A bound from hypervirial identities for a three-term power-law potential in three dimensions

(a) A particle in three dimensions has H = −∇² + V with V = r²/2 − 2r − 6/r (ħ²/2m = 1). E₀ is its lowest energy with angular momentum ℓ = 2. Bound E₀ from below using only the relations between the moments of an eigenstate.
(b) As in (a), with ℓ = 3.

Bounds are rounded outwards (lower ones down, upper ones up). Gaps and percentages come from the rounded numbers as printed.

(a) Writing ψ = r²Yf(r), with Y a spherical harmonic, makes f a radial function in 7 dimensions, with ∇²f = f″ + 6f′/r and weight r⁶.

In an eigenstate the commutator of H with rⁿ⁺¹ d/dr averages to zero. Eliminating f′² by the equation of motion leaves E⟨rⁿ⟩ = ⟨rⁿV + rⁿ⁺¹V′/(2n + 2)⟩ − (n(n − 5)(n + 5)/(4(n + 1)))⟨rⁿ⁻²⟩. A combination of these reads E⟨w⟩ = ⟨wU⟩, and if its weight w(r) is positive then E ≥ inf U.

Here
  n = 1: E⟨r⟩ = ⟨3r³/4 − 5r²/2 − 9/2 + 3/r⟩
The weight w = r gives wU = 3r³/4 − 5r²/2 − 9/2 + 3/r, and
  r²(U + 15/4) = 3r⁴/4 − 5r³/2 + 15r²/4 − 9r/2 + 3 = (r − 3/2)²[(3/4)(r − 1/6)² + 31/24] + 3/64 ≥ 0
so E₀ ≥ −15/4 = −3.75.

Upper bound. The mean energy of any trial state is at least E₀. The state f = e^(−a²r²/2) has ⟨rⁿ⁺²⟩/⟨rⁿ⟩ = (n + 7)/(2a²) and ⟨r⟩ = 16/(5√π·a), and kinetic energy 7a²/2. So ⟨H⟩ = 7a²/2 + 7/(4a²) − 32/(5√π·a) − 32a/(5√π), which has a minimum near a = 0.761, and a = 3/4 gives E₀ ≤ 63/32 + 28/9 − 128/(15√π) − 24/(5√π) < −2.442.

So −3.750 ≤ E₀ ≤ −2.442, a gap of 63% of the kinetic energy (2.06). Numerically (uncertified) E₀ ≈ −2.4579. On the same scale the lower bound misses it by 63%, and the upper by 0.77%.

(b) Writing ψ = r³Yf(r), with Y a spherical harmonic, makes f a radial function in 9 dimensions, with ∇²f = f″ + 8f′/r and weight r⁸.

Eliminating f′² by the equation of motion leaves E⟨rⁿ⟩ = ⟨rⁿV + rⁿ⁺¹V′/(2n + 2)⟩ − (n(n − 7)(n + 7)/(4(n + 1)))⟨rⁿ⁻²⟩.

Here
  n = 1: E⟨r⟩ = ⟨3r³/4 − 5r²/2 − 9/2 + 6/r⟩
The weight w = r gives wU = 3r³/4 − 5r²/2 − 9/2 + 6/r, and
  r²(U + 14/5) = 3r⁴/4 − 5r³/2 + 14r²/5 − 9r/2 + 6 = (r − 2)²(3r²/4 + r/2 + 19/16) + (49/80)(r − 10/7)² ≥ 0
so E₀ ≥ −14/5 = −2.8.

Upper bound. The state f = e^(−a²r²/2) has ⟨rⁿ⁺²⟩/⟨rⁿ⟩ = (n + 9)/(2a²) and ⟨r⟩ = 128/(35√π·a), and kinetic energy 9a²/2. So ⟨H⟩ = 9a²/2 + 9/(4a²) − 256/(35√π·a) − 192a/(35√π), which has a minimum near a = 0.740, and a = 3/4 gives E₀ ≤ 81/32 + 4 − 1024/(105√π) − 144/(35√π) < −1.292.

So −2.800 ≤ E₀ ≤ −1.292, a gap of 61% of the kinetic energy (2.47). Numerically (uncertified) E₀ ≈ −1.2960. On the same scale the lower bound misses it by 61%, and the upper by 0.16%.